Stacking of close-packed layers, with J₁, J₂, J₃, J₅ and K

An infinite stack of close-packed layers has each layer in position A, B or C, unlike the one below. Let σᵢ = +1 if the step to layer i is A→B, B→C or C→A, and −1 otherwise. The energy is the sum over i of w = −J₁σᵢ₋₁σᵢ − J₂σᵢ₋₂σᵢ − J₃σᵢ₋₃σᵢ − J₅σᵢ₋₅σᵢ − Kσᵢ₋₅σᵢ₋₄σᵢ₋₁σᵢ. Bound the least energy per layer, E₀, over all sequences, for (J₁, J₂, J₃, J₅, K) = (3, −3, −2, −5, −4), (−6, −4, 1, 3, −4) and (−3, −1, 2, −1, −1).

Call a layer h if its two neighbours have the same position, and c otherwise. Then σ changes sign exactly at the h layers, so the letters fix every term. A sequence is a walk v → v′ on 16 states, the last four symbols, and w(x) is the cost of appending x. For any function u, u(v′) − u(v) telescopes, so E₀ ≥ min [w + u(v′) − u(v)] over all steps. Any cycle's mean cost is an upper bound, and the best u reaches the minimum mean cycle.

For (3, −3, −2, −5, −4), no step is cheaper than appending c to hhch, so E₀ ≥ −3 − 3 − 2 − 5 − 4 = −17. Howard's policy iteration chooses one step p from each state, at first the cheapest. It keeps the best cycle, reroutes the states that miss it, and solves u(v) = w − (cycle mean) + u(v′) along p. The next round takes the steps of least w + u(v′). The table gives each round's p, after rerouting, and its u.

v | w(c) | w(h) | p₁ | u₁ | p₂ | u₂ | p₃ | u₃
cccc | 11 | −11 | h | −38/3 | h | 26/5 | h | 26/5
ccch | −9 | 9 | c | −16/3 | c | 44/5 | c | 44/5
cchc | −3 | 3 | c | 0 | h | 52/5 | h | 52/5
cchh | 5 | −5 | h | −38/3 | h | 86/5 | c | 58/5
chcc | 1 | −1 | h | −2/3 | c | 14 | c | 14
chch | 1 | −1 | h | −64/3 | h | 0 | h | 0
chhc | 7 | −7 | h | −44/3 | h | −4/5 | h | −4/5
chhh | −5 | 5 | c | −34/3 | c | 74/5 | c | 14
hccc | −7 | 7 | c | −16 | c | 28/5 | c | 28/5
hcch | −7 | 7 | c | −10/3 | c | 54/5 | c | 54/5
hchc | −1 | 1 | c | 2 | h | 42/5 | h | 42/5
hchh | −13 | 13 | c | −24 | c | −32/5 | c | −32/5
hhcc | 3 | −3 | h | −8/3 | c | 16 | h | 76/5
hhch | −17 | 17 | c | −34/3 | c | −6/5 | c | −6/5
hhhc | −11 | 11 | c | −10 | c | 62/5 | c | 58/5
hhhh | −3 | 3 | c | −28/3 | c | 84/5 | c | 16

Gaps are relative to the full range of the energy per layer, from the minimum to the maximum mean cycle, 92/5.
Round 1: repeating (chc) = 6H gives E₀ ≤ −11/3. The worst step, hchc → chch, gives E₀ ≥ 1 − 64/3 − 2 = −67/3, a gap of 101%.
Round 2: repeating (hchch) = 10H gives E₀ ≤ −37/5. The worst step, cchh → chhc, gives E₀ ≥ 5 − 4/5 − 86/5 = −13, a gap of 30%.
Round 3: repeating (hchch) = 10H gives E₀ ≤ −37/5. Take u = u₃. Then no excess Δ = w + u(v′) − u(v) + 37/5 is negative:

v | u | Δ(c) | Δ(h)
cccc | 26/5 | 92/5 | 0
ccch | 44/5 | 0 | 96/5
cchc | 52/5 | 8 | 0
cchh | 58/5 | 0 | 24/5
chcc | 14 | 0 | 16/5
chch | 0 | 84/5 | 0
chhc | −4/5 | 152/5 | 0
chhh | 14 | 0 | 72/5
hccc | 28/5 | 0 | 88/5
hcch | 54/5 | 0 | 76/5
hchc | 42/5 | 12 | 0
hchh | −32/5 | 0 | 204/5
hhcc | 76/5 | 4/5 | 0
hhch | −6/5 | 0 | 96/5
hhhc | 58/5 | 0 | 28/5
hhhh | 16 | 0 | 52/5

Δ vanishes along hchh → chhc → hhch → hchc → chch → hchh, which repeats (chchh), the polytype 10H with layers ABCBABACAB, so E₀ = (J₁ + 3J₂ − 3J₃ + 5J₅ + 3K)/5 = −37/5. No other cycle ties. A cheapest fault, …(chchh) chcccchchh (chchh)…, pays 12 on hchc → chcc. Now vary J₃ alone. As E₀ is concave, certificates at the crossings and limits (not shown) prove the whole table.

a ground state | E₀ | range
(cch) = 6H | (3J₃ − 5)/3 | J₃ ≤ −14/3
(cccch) = 10H | (J₃ − 27)/5 | −14/3 ≤ J₃ ≤ −4
(chchh) = 10H | (−43 − 3J₃)/5 | −4 ≤ J₃ ≤ 14
(chh) = 9R | −3 − J₃ | J₃ ≥ 14

For (−6, −4, 1, 3, −4), no step is cheaper than appending h to cchc, so E₀ ≥ −6 − 4 − 1 − 3 − 4 = −18.

v | w(c) | w(h) | p₁ | u₁ | p₂ | u₂ | p₃ | u₃
cccc | 10 | −10 | h | −32/3 | h | −32/5 | h | 0
ccch | 10 | −10 | h | −16/3 | h | −8/5 | h | 4
cchc | 18 | −18 | h | −8 | h | −32/5 | h | 0
cchh | 2 | −2 | h | 0 | h | 16/5 | h | 8
chcc | 16 | −16 | h | −56/3 | h | −16 | h | −8
chch | 4 | −4 | h | 16/3 | h | 32/5 | c | 12
chhc | 12 | −12 | h | 0 | h | 8/5 | h | 4
chhh | 8 | −8 | h | −8/3 | h | 0 | h | 4
hccc | 8 | −8 | h | −26/3 | h | −22/5 | h | 2
hcch | −4 | 4 | c | −22/3 | c | −26/5 | c | 2
hchc | 4 | −4 | h | 6 | c | −34/5 | c | 2
hchh | 0 | 0 | c | 14/3 | h | 26/5 | h | 10
hhcc | 2 | −2 | h | −14/3 | h | −2 | h | 6
hhch | 2 | −2 | h | 22/3 | h | 42/5 | c | 10
hhhc | 10 | −10 | h | 2 | h | 18/5 | h | 6
hhhh | −6 | 6 | c | 2/3 | c | 14/5 | c | 6

Gaps are relative to the full range, 16.
Round 1: repeating (hhc) = 9R gives E₀ ≤ −14/3. The worst step, hchc → chcc, gives E₀ ≥ 4 − 56/3 − 6 = −62/3, a gap of 100%.
Round 2: repeating (hchhh) = 15R gives E₀ ≤ −26/5. The worst step, hhch → hchc, gives E₀ ≥ 2 − 34/5 − 42/5 = −66/5, a gap of 50%.
Round 3: repeating (hcchc) = 15R gives E₀ ≤ −6. Take u = u₃. Then no excess Δ = w + u(v′) − u(v) + 6 is negative:

v | u | Δ(c) | Δ(h)
cccc | 0 | 16 | 0
ccch | 4 | 12 | 0
cchc | 0 | 16 | 0
cchh | 8 | 4 | 0
chcc | −8 | 32 | 0
chch | 12 | 0 | 0
chhc | 4 | 20 | 0
chhh | 4 | 16 | 0
hccc | 2 | 12 | 0
hcch | 2 | 0 | 16
hchc | 2 | 0 | 12
hchh | 10 | 0 | 0
hhcc | 6 | 4 | 0
hhch | 10 | 0 | 4
hhhc | 6 | 16 | 0
hhhh | 6 | 0 | 12

Δ vanishes along chch → hchc → chcc → hcch → cchc → chch, which repeats (cchch), the polytype 15R with layers ABCACBCABACABCB, so E₀ = (3J₂ + 3J₃ + 3K − J₁ − 5J₅)/5 = −6. Other cycles, such as (cchchhch) = 8H and (cchchhhhch) = 10H, have no excess either. In all, 13 steps on 11 states lie on such cycles. The largest eigenvalue of their adjacency matrix is the root 1.1613 of x⁹ − x⁸ + x⁷ − x⁶ + x⁵ − 2x⁴ + 2x³ − 2x² + x − 1, whose logarithm, 0.150, is the residual entropy per layer. Now vary J₂ alone.

a ground state | E₀ | range
(ch) = 4H | 4 + J₂ | J₂ ≤ −19
(cchch) = 15R | (3J₂ − 18)/5 | −19 ≤ J₂ ≤ −4
(cchchhhhch) = 10H | (J₂ − 26)/5 | −4 ≤ J₂ ≤ −2
(chhhh) = 15R | (−30 − J₂)/5 | −2 ≤ J₂ ≤ 5
(ccchhhh) = 7H | (−34 − 3J₂)/7 | 5 ≤ J₂ ≤ 12
(h) = 2H | 2 − J₂ | J₂ ≥ 12

For (−3, −1, 2, −1, −1), no step is cheaper than appending h to chhc, so E₀ ≥ −3 − 1 − 2 − 1 − 1 = −8.

v | w(c) | w(h) | p₁ | u₁ | p₂ | u₂
cccc | 4 | −4 | h | 10 | h | 6
ccch | 4 | −4 | h | 10 | c | 6
cchc | 6 | −6 | h | −2 | h | −2
cchh | 2 | −2 | h | 10 | c | 6
chcc | 2 | −2 | h | 12 | h | 8
chch | 6 | −6 | h | 0 | h | 0
chhc | 8 | −8 | h | 0 | h | 0
chhh | 0 | 0 | c | 8 | c | 8
hccc | 0 | 0 | c | 14 | c | 10
hcch | 4 | −4 | h | 10 | c | 6
hchc | 6 | −6 | h | −2 | h | −2
hchh | −2 | 2 | c | 2 | c | 2
hhcc | 2 | −2 | h | 12 | h | 8
hhch | 2 | −2 | h | 4 | h | 4
hhhc | 4 | −4 | h | 4 | h | 4
hhhh | 0 | 0 | c | 8 | c | 8

Gaps are relative to the full range, 8.
Round 1: repeating (hhc) = 9R gives E₀ ≤ −4. A worst step, ccch → cchc, gives E₀ ≥ 4 − 2 − 10 = −8, a gap of 50%.
Round 2: repeating (hhc) = 9R gives E₀ ≤ −4. Take u = u₂. Then no excess Δ = w + u(v′) − u(v) + 4 is negative:

v | u | Δ(c) | Δ(h)
cccc | 6 | 8 | 0
ccch | 6 | 0 | 0
cchc | −2 | 20 | 0
cchh | 6 | 0 | 4
chcc | 8 | 8 | 0
chch | 0 | 8 | 0
chhc | 0 | 20 | 0
chhh | 8 | 0 | 4
hccc | 10 | 0 | 0
hcch | 6 | 0 | 0
hchc | −2 | 20 | 0
hchh | 2 | 0 | 12
hhcc | 8 | 8 | 0
hhch | 4 | 0 | 0
hhhc | 4 | 12 | 0
hhhh | 8 | 0 | 4

Δ vanishes along hchh → chhc → hhch → hchh, which repeats (chh), the polytype 9R with layers ABCBCACAB, so E₀ = (J₁ + J₂ − 3J₃ + J₅ + K)/3 = −4. Other cycles, such as (chchh) = 10H, have no excess either. In all, 6 steps on 5 states lie on such cycles. The largest eigenvalue of their adjacency matrix is the root 1.1939 of x⁵ − x² − 1, whose logarithm, 0.177, is the residual entropy per layer. Now vary K alone.

a ground state | E₀ | range
(cchchhch) = 8H | (2K − 1)/2 | K ≤ −29/4
(chchh) = 10H | (3K − 17)/5 | −29/4 ≤ K ≤ −1
(chh) = 9R | (K − 11)/3 | −1 ≤ K ≤ 5/4
(chhh) = 8H | −2 − K | K ≥ 5/4